H₆⁵⁺ as a chain of three pairs: a lower bound from the local energy, built term by term

An electron moves around these fixed nuclei, with positions (x, y, z) in bohr:
  1: charge 1 at (0, 0, −11.6)
  2: charge 1 at (0, 0, −7.6)
  3: charge 1 at (0, 0, −2)
  4: charge 1 at (0, 0, 2)
  5: charge 1 at (0, 0, 7.6)
  6: charge 1 at (0, 0, 11.6)
E is the ground-state energy. In atomic units, without the constant repulsion between the nuclei, H = −∇²/2 + V, where V is the sum over the nuclei of −(charge)/(distance from the nucleus). Write Δ for ∇².
A variational calculation with many Gaussians gives E ≈ −1.2500 (computed). The task is to prove a lower bound without a basis set.

Terms that are alike share a coefficient, and are written as sums:
  Σ is over all the nuclei
  Σ_A is over nuclei 1 and 6
  Σ_B is over nuclei 2 and 5
  Σ_C is over nuclei 3 and 4
  Σ_K is over the pairs (1, 2) and (6, 5), 4.0 apart
  Σ_L is over the pair (3, 4), 4.0 apart
  Σ_M is over the pairs (2, 3) and (5, 4), 5.6 apart
Inside a sum, a is the electron's distance from the first nucleus and b from the second. So |∇a| = 1 and Δa = 2/a, and c = ∇a·∇b is the cosine of the angle between the directions to the two nuclei. Also r² = x² + y² + z².

The local energy of φ = exp(−S) is
  W = Hφ/φ = V + ΔS/2 − |∇S|²/2.
For any state ψ, integration by parts gives ⟨ψ|H − W|ψ⟩ = ∫|∇ψ − ψ∇φ/φ|²/2 ≥ 0, so E ≥ inf W (Barta's inequality). Here S must be finite inside the region. It may have cusps, but no kink across a surface, which would add a delta function to W. W is concave in the coefficients of S, so optimizing them is a convex problem with one constraint for each configuration, and only a few constraints are active. Adding a multiple of f to S changes W at the rate Δf/2 − ∇S·∇f. It can raise the best bound by at most its coefficient times the sum of these rates, weighted by the active constraints' Lagrange multipliers. Limits are for ε → 0⁺. Where W diverges, the constraint is that its leading coefficient is not negative, and the rates are those of that coefficient. The rates use the printed coefficients. Multipliers and optimized values are only computed. The multipliers add up to 1, apart from those where W diverges, and negligible ones are left out. “Proved” means that W ≥ the bound was verified for all configurations by interval arithmetic on boxes, with 1/r as a coordinate far away, and with each pole bounded through its coefficient. Proved bounds are rounded down, and the gaps and their percentages come from the bounds and E as printed.

Start with S = α Σ_A(a) + β Σ_B(a) + γ Σ_C(a), a product of orbitals on all the nuclei. W's poles at the nuclei must not be negative, so α ≥ 1, β ≥ 1 and γ ≥ 1. But far away all the ∇a are parallel, so |∇S|² tends to at least 36, and the best bound is only −18. S needs each cusp only near its own nucleus.

Each new term comes from a scan of simple ones, with additive constants sized from the variational calculation. Every candidate in turn is added, with all the coefficients roughly optimized, and one is picked by how close its bound comes to the computed E, with a penalty for a long formula. The other candidates shown are sampled afterwards, favouring those that gain, but leaving out any that beat it or nearly tie. Pairs of the candidates shown are tried too, though some may be skipped. A pair is kept only if it looks clearly better than those tried that include the term picked and have no tiny coefficient. The search also tries dropping a term that it added earlier, or changing any additive constant in it. These tries are reported only when they are adopted.

Round 1. About 190 candidates are tried for a term δf, including these:
  f = Σ_M(a/(1 + b)), Δf = Σ_M(2/(a(1 + b)) − 2a/(b(1 + b)²) − 2c/(1 + b)² + 2a/(1 + b)³).
  f = Σ_K(ln(5 + (a − b)²)), Δf = Σ_K(4(a − b)/(a(5 + (a − b)²)) − 4(a − b)/(b(5 + (a − b)²)) + 4(1 − c)/(5 + (a − b)²) + 8(a − b)²(c − 1)/(5 + (a − b)²)²).
  f = ln(Σ(exp(−0.8a))), for which, with m for the sum, ∇m = Σ((−0.8 exp(−0.8a))∇a), Δm = Σ((0.64 − 1.6/a) exp(−0.8a)) and Δf = Δm/m − |∇m|²/m².
  f = z²/√(0.5 + r²), Δf = −7z²/((0.5 + r²)√(0.5 + r²)) + 3r²z²/((0.5 + r²)²√(0.5 + r²)) + 2/√(0.5 + r²).
  f = Σ_M(ln(5 + ab)), Δf = Σ_M(2a/(b(5 + ab)) + 2b/(a(5 + ab)) + 2c/(5 + ab) − a²/(5 + ab)² − b²/(5 + ab)² − 2abc/(5 + ab)²).
  f = Σ_M(ln(a² + b²)), Δf = Σ_M(12/(a² + b²) − 4a²/(a² + b²)² − 4b²/(a² + b²)² − 8abc/(a² + b²)²).
  f = 1/Σ(a), for which, with m for the sum, ∇m = Σ((1)∇a), Δm = Σ(2/a) and Δf = 2|∇m|²/m³ − Δm/m².
With all the coefficients optimized again:
  f | best δ | bound
  Σ_M(a/(1 + b)) | −0.88 | −2.538
  Σ_K(ln(5 + (a − b)²)) | −1.2 | −8.990
  ln(Σ(exp(−0.8a))) | −1.3 | −1.276
  z²/√(0.5 + r²) | no gain (meaning under about 1% of what is left to gain)
  Σ_M(ln(5 + ab)) | 2.0 | −1.914
  Σ_M(ln(a² + b²)) | no gain
  1/Σ(a) | −4100 | −4.574
Keep ln(Σ(exp(−0.8a))), so that S = α Σ_A(a) + β Σ_B(a) + γ Σ_C(a) + δ ln(Σ(exp(−0.8a))).
With δ = −1.29, γ = 0.036, β = 0.02 and α = 0.115, E ≥ −1.278 is proved, which leaves a gap of 0.028 to the computed E.
At the optimum, the active constraints are:
  (1) (1, 0, 0), 2.2 from nuclei 3 and 4: multiplier 0.83
  (2) (0, 0, 8.07), 0.47 from nucleus 5: multiplier 0.12
  (3) (0, 0, 13.1), 1.5 from nucleus 6: multiplier 0.05

Round 2. About 180 candidates are tried for a term ηf, including these:
  f = Σ_K(ln(a + b)), Δf = Σ_K(2/(a(a + b)) + 2/(b(a + b)) − 2(1 + c)/(a + b)²).
  f = Σ_M(a/(5 + b)), Δf = Σ_M(2/(a(5 + b)) − 2a/(b(5 + b)²) − 2c/(5 + b)² + 2a/(5 + b)³).
  f = Σ_L(ln(5 + (a − b)²)), Δf = Σ_L(4(a − b)/(a(5 + (a − b)²)) − 4(a − b)/(b(5 + (a − b)²)) + 4(1 − c)/(5 + (a − b)²) + 8(a − b)²(c − 1)/(5 + (a − b)²)²).
  f = 1/Σ(1/(5 + a)), for which, with m for the sum, ∇m = Σ((−1/(5 + a)²)∇a), Δm = Σ(2/(5 + a)³ − 2/(a(5 + a)²)) and Δf = 2|∇m|²/m³ − Δm/m².
One more from the sample is left out, because its weighted sum of rates is unreliable.
With all the coefficients optimized again:
  f | rates at (1), (2), (3) | weighted sum | best η | bound
  Σ_K(ln(a + b)) | 0.00016, 0.55, −0.37 | 0.048 | 0.22 | −1.2677
  Σ_M(a/(5 + b)) | −0.042, 0.099, −0.048 | −0.025 | −0.19 | −1.2724
  Σ_L(ln(5 + (a − b)²)) | 0.64, −0.025, −0.0091 | 0.53 | 0.042 | −1.2650
  1/Σ(1/(5 + a)) | 0.011, 0.12, −0.21 | 0.013 | 0.65 | −1.2693
Keep Σ_L(ln(5 + (a − b)²)), so that S = α Σ_A(a) + β Σ_B(a) + γ Σ_C(a) + δ ln(Σ(exp(−0.8a))) + η Σ_L(ln(5 + (a − b)²)).
With η = 0.04, δ = −1.298, γ = 0.03, β = 0.02 and α = 0.113, E ≥ −1.2654 is proved, which leaves a gap of 0.015.
At the optimum, the active constraints are:
  (1) (1.3, 0, 1.46), 1.4 from nucleus 4: multiplier 0.85
  (2) (0.01, 0, 2.33), 0.33 from nucleus 4: multiplier 0.12
  (3) (0, 0, 8), 0.40 from nucleus 5: multiplier 0.03

Round 3. About 180 candidates are tried for a term ζf, including these:
  f = Σ_M(ab/(a + b)), Δf = Σ_M(2a/(b(a + b)) + 2b/(a(a + b)) + 2c/(a + b) − 2a(2 + c)/(a + b)² − 2b(2 + c)/(a + b)² + 4ab(1 + c)/(a + b)³).
  f = ln(Σ_A(exp(−0.8a)) + Σ_B(exp(−0.8a)) + 0.5 Σ_C(exp(−0.8a))).
  f = Σ_K(1/(2 + ab)), Δf = Σ_K(−2a/(b(2 + ab)²) − 2b/(a(2 + ab)²) − 2c/(2 + ab)² + 2a²/(2 + ab)³ + 2b²/(2 + ab)³ + 4abc/(2 + ab)³).
  f = ln(Σ_A(exp(−0.8a)) + Σ_B(exp(−0.8a)) + 2 Σ_C(exp(−0.8a))).
  f = ln(2 + r²), Δf = 6/(2 + r²) − 4r²/(2 + r²)².
  f = Σ_K(1/(5 + ab)), Δf = Σ_K(−2a/(b(5 + ab)²) − 2b/(a(5 + ab)²) − 2c/(5 + ab)² + 2a²/(5 + ab)³ + 2b²/(5 + ab)³ + 4abc/(5 + ab)³).
  f = Σ_L(1/(5 + ab)), Δf = Σ_L(−2a/(b(5 + ab)²) − 2b/(a(5 + ab)²) − 2c/(5 + ab)² + 2a²/(5 + ab)³ + 2b²/(5 + ab)³ + 4abc/(5 + ab)³).
The rates are left out, because not all their weighted sums are reliable.
With all the coefficients optimized again:
  f | best ζ | bound
  Σ_M(ab/(a + b)) | no gain
  ln(Σ_A(exp(−0.8a)) + Σ_B(exp(−0.8a)) + 0.5 Σ_C(exp(−0.8a))) | 0.69 | −1.2601
  Σ_K(1/(2 + ab)) | −0.15 | −1.2648
  ln(Σ_A(exp(−0.8a)) + Σ_B(exp(−0.8a)) + 2 Σ_C(exp(−0.8a))) | −1.8 | −1.2588
  ln(2 + r²) | −0.012 | −1.2641
  Σ_K(1/(5 + ab)) | −0.38 | −1.2648
  Σ_L(1/(5 + ab)) | no gain
Keep ln(Σ_A(exp(−0.8a)) + Σ_B(exp(−0.8a)) + 2 Σ_C(exp(−0.8a))), so that S = α Σ_A(a) + β Σ_B(a) + γ Σ_C(a) + δ ln(Σ(exp(−0.8a))) + η Σ_L(ln(5 + (a − b)²)) + ζ ln(Σ_A(exp(−0.8a)) + Σ_B(exp(−0.8a)) + 2 Σ_C(exp(−0.8a))).
With ζ = −1.8, η = 0.074, δ = 0.482, γ = 0.0193, β = 0.02 and α = 0.103, E ≥ −1.2591 is proved, which leaves a gap of 0.0091.
At the optimum, the active constraints are:
  (1) (1.22, 0, 1.59), 1.3 from nucleus 4: multiplier 0.905
  (2) (0, 0, 4.1), 2.1 from nucleus 4: multiplier 0.06
  (3) (0, 0, 8.05), 0.45 from nucleus 5: multiplier 0.03
  (4) (0, 0, 2.11), 0.11 from nucleus 4: multiplier 0.005
  (5) (ε, 0, 2), on nucleus 4: εW → γ − 0.76δ − 0.381η − 0.764ζ − 1 (to three digits), multiplier 0.15

Round 4. Try other constants in the term Σ_L(ln(5 + (a − b)²)), written as Σ_L(ln((a − b)² + k)):
  k = 1: −1.2725
  k = 2: −1.2643
  k = 10: −1.2566
  k = 30: −1.2622
Keep k = 10, so that S = α Σ_A(a) + β Σ_B(a) + γ Σ_C(a) + δ ln(Σ(exp(−0.8a))) + η Σ_L(ln(10 + (a − b)²)) + ζ ln(Σ_A(exp(−0.8a)) + Σ_B(exp(−0.8a)) + 2 Σ_C(exp(−0.8a))).
With ζ = −1.8, η = 0.1, δ = 0.474, γ = 0.016, β = 0.02 and α = 0.102, E ≥ −1.2567 is proved, which leaves a gap of 0.0067.
At the optimum, the active constraints are:
  (1) (1.3, 0, 1.2), 1.5 from nucleus 4: multiplier 0.454
  (2) (1.26, 0, 1.88), 1.3 from nucleus 4: multiplier 0.41
  (3) (0, 0, 4.1), 2.1 from nucleus 4: multiplier 0.08
  (4) (0, 0, 2.15), 0.15 from nucleus 4: multiplier 0.05
  (5) (0, 0, 8.4), 0.80 from nucleus 5: multiplier 0.006

Round 5. About 170 candidates are tried for a term κf, including these:
  f = Σ_M((a − b)⁴), Δf = Σ_M(8(a − b)³/a − 8(a − b)³/b + 24(1 − c)(a − b)²).
  f = Σ_K((a − b)⁴), Δf = Σ_K(8(a − b)³/a − 8(a − b)³/b + 24(1 − c)(a − b)²).
  f = Σ_C(1/(5 + a²)), Δf = Σ_C(8a²/(5 + a²)³ − 6/(5 + a²)²).
  f = Σ_K(a/(1 + b)), Δf = Σ_K(2/(a(1 + b)) − 2a/(b(1 + b)²) − 2c/(1 + b)² + 2a/(1 + b)³).
  f = z²/(2 + r²), Δf = 2/(2 + r²) − 14z²/(2 + r²)² + 8r²z²/(2 + r²)³.
One more from the sample is left out, because its weighted sum of rates is unreliable.
With all the coefficients optimized again:
  f | rates at (1), (2), (3), (4), (5) | weighted sum | best κ | bound
  Σ_M((a − b)⁴) | 97, 290, 9.0, −2000, −790 | 59 | 0.0000021 | −1.2565
  Σ_K((a − b)⁴) | 2.7, 7.7, −45, −28, 180 | 0.46 | no gain
  Σ_C(1/(5 + a²)) | 0.018, 0.018, 0.035, −0.087, 0.0070 | 0.014 | 0.10 | −1.2555
  Σ_K(a/(1 + b)) | 0.0171, 0.0174, −0.159, −0.0671, 1.14 | 0.0057 | no gain
  z²/(2 + r²) | 0.15, 0.018, −0.15, −0.50, −0.033 | 0.038 | 0.030 | −1.2557
Keep Σ_C(1/(5 + a²)), so that S = α Σ_A(a) + β Σ_B(a) + γ Σ_C(a) + δ ln(Σ(exp(−0.8a))) + η Σ_L(ln(10 + (a − b)²)) + ζ ln(Σ_A(exp(−0.8a)) + Σ_B(exp(−0.8a)) + 2 Σ_C(exp(−0.8a))) + κ Σ_C(1/(5 + a²)).
With κ = 0.1, ζ = −1.9, η = 0.091, δ = 0.5798, γ = 0.0183, β = 0.026 and α = 0.1099, E ≥ −1.2557 is proved, which leaves a gap of 0.0057.
At the optimum, the active constraints are:
  (1) (1.01, 0, 1.92), 1.0 from nucleus 4: multiplier 0.67
  (2) (1.16, 0, 0.89), 1.6 from nucleus 4: multiplier 0.22
  (3) (0.3, 0, 4.3), 2.3 from nucleus 4: multiplier 0.06
  (4) (0, 0, 2.2), 0.20 from nucleus 4: multiplier 0.03
  (5) (0, 0, 8.3), 0.70 from nucleus 5: multiplier 0.01
  (6) (0, 0, 13.2), 1.6 from nucleus 6: multiplier 0.01

Round 6. About 170 candidates are tried for a term νf, including these:
  f = Σ_B(√(2 + a²)), Δf = Σ_B(3/√(2 + a²) − a²/((2 + a²)√(2 + a²))).
  f = Σ_L((a − b)²/(a + b)²), Δf = Σ_L(4(a − b)/(a(a + b)²) − 4(a − b)/(b(a + b)²) + 4(1 − c)/(a + b)² − 4(a − b)²/(a(a + b)³) − 4(a − b)²/(b(a + b)³) + 12(1 + c)(a − b)²/(a + b)⁴).
  f = Σ_M(ln(a² + b²)).
  f = Σ_K(1/(a² + b²)), Δf = Σ_K(−12/(a² + b²)² + 8a²/(a² + b²)³ + 8b²/(a² + b²)³ + 16abc/(a² + b²)³).
  f = ln(0.5 Σ_A(exp(−0.8a)) + Σ_B(exp(−0.8a)) + Σ_C(exp(−0.8a))).
  f = Σ_C(√(2 + a²)), Δf = Σ_C(3/√(2 + a²) − a²/((2 + a²)√(2 + a²))).
With all the coefficients optimized again:
  f | rates at (1), (2), (3), (4), (5), (6) | weighted sum | best ν | bound
  Σ_B(√(2 + a²)) | 0.00026, 0.053, 0.31, 0.26, −0.37, −2.5 | 0.0095 | no gain
  Σ_L((a − b)²/(a + b)²) | 0.16, 0.19, 0.058, −2.6, 0.012, 0.0046 | 0.075 | 0.061 | −1.2540
  Σ_M(ln(a² + b²)) | −0.017, −0.021, 0.30, 0.28, −0.36, −0.42 | 0.0026 | no gain
  Σ_K(1/(a² + b²)) | 0.00036, 0.00044, −0.0036, −0.0016, −0.065, 0.017 | −0.00041 | −0.25 | −1.2554
  ln(0.5 Σ_A(exp(−0.8a)) + Σ_B(exp(−0.8a)) + Σ_C(exp(−0.8a))) | 0.0603, 0.158, 0.223, −2.94, −0.362, 0.619 | 0.0029 | no gain
  Σ_C(√(2 + a²)) | 0.15, 0.36, −0.92, 0.11, −1.5, −2.6 | 0.087 | 0.037 | −1.2541
Keep Σ_L((a − b)²/(a + b)²), so that S = α Σ_A(a) + β Σ_B(a) + γ Σ_C(a) + δ ln(Σ(exp(−0.8a))) + η Σ_L(ln(10 + (a − b)²)) + ζ ln(Σ_A(exp(−0.8a)) + Σ_B(exp(−0.8a)) + 2 Σ_C(exp(−0.8a))) + κ Σ_C(1/(5 + a²)) + ν Σ_L((a − b)²/(a + b)²).
With ν = 0.06, κ = 0.55, ζ = −1.7, η = 0.113, δ = 0.281, γ = 0.0095, β = −0.01 and α = 0.126, E ≥ −1.2541 is proved, which leaves a gap of 0.0041.
At the optimum, the active constraints are:
  (1) (0.77, 0, 1.96), 0.77 from nucleus 4: multiplier 0.456
  (2) (1.26, 0, 0.6), 1.9 from nucleus 4: multiplier 0.32
  (3) (2, 0, 3.4), 2.4 from nucleus 4: multiplier 0.17
  (4) (0, 0, 3.9), 1.9 from nucleus 4: multiplier 0.05
  (5) (0, 0, 14), 2.4 from nucleus 6: multiplier 0.004
  (6) (ε, 0, 2), on nucleus 4: εW → γ − 0.76δ − 0.308η − 0.764ζ − ν − 1 (to three digits), multiplier 0.099

Round 7. About 160 candidates are tried for a term τf, including these:
  f = Σ_M(b/(5 + a)), Δf = Σ_M(2/(b(5 + a)) − 2b/(a(5 + a)²) − 2c/(5 + a)² + 2b/(5 + a)³).
  f = ln(Σ_A(exp(−0.8a)) + 2 Σ_B(exp(−0.8a)) + Σ_C(exp(−0.8a))).
  f = ln(2 Σ_A(exp(−2a)) + Σ_B(exp(−2a)) + Σ_C(exp(−2a))).
  f = Σ_M(b/(1 + a)), Δf = Σ_M(2/(b(1 + a)) − 2b/(a(1 + a)²) − 2c/(1 + a)² + 2b/(1 + a)³).
The rates are left out, because not all their weighted sums are reliable.
With all the coefficients optimized again:
  f | best τ | bound
  Σ_M(b/(5 + a)) | −0.094 | −1.2539
  ln(Σ_A(exp(−0.8a)) + 2 Σ_B(exp(−0.8a)) + Σ_C(exp(−0.8a))) | −0.55 | −1.2529
  ln(2 Σ_A(exp(−2a)) + Σ_B(exp(−2a)) + Σ_C(exp(−2a))) | no gain
  Σ_M(b/(1 + a)) | no gain
Keep ln(Σ_A(exp(−0.8a)) + 2 Σ_B(exp(−0.8a)) + Σ_C(exp(−0.8a))), so that S = α Σ_A(a) + β Σ_B(a) + γ Σ_C(a) + δ ln(Σ(exp(−0.8a))) + η Σ_L(ln(10 + (a − b)²)) + ζ ln(Σ_A(exp(−0.8a)) + Σ_B(exp(−0.8a)) + 2 Σ_C(exp(−0.8a))) + κ Σ_C(1/(5 + a²)) + ν Σ_L((a − b)²/(a + b)²) + τ ln(Σ_A(exp(−0.8a)) + 2 Σ_B(exp(−0.8a)) + Σ_C(exp(−0.8a))).
With τ = −0.5, ν = 0.078, κ = 0.65, ζ = −2.7, η = 0.14, δ = 1.734, γ = 0.0007, β = −0.03 and α = 0.133, E ≥ −1.2532 is proved, which leaves a gap of 0.0032.

In all, S = 0.133 Σ_A(a) − 0.03 Σ_B(a) + 0.0007 Σ_C(a) + 1.734 ln(Σ(exp(−0.8a))) + 0.14 Σ_L(ln(10 + (a − b)²)) − 2.7 ln(Σ_A(exp(−0.8a)) + Σ_B(exp(−0.8a)) + 2 Σ_C(exp(−0.8a))) + 0.65 Σ_C(1/(5 + a²)) + 0.078 Σ_L((a − b)²/(a + b)²) − 0.5 ln(Σ_A(exp(−0.8a)) + 2 Σ_B(exp(−0.8a)) + Σ_C(exp(−0.8a)))
gives E ≥ −1.2532. The gap is 0.26% of the binding energy, −E.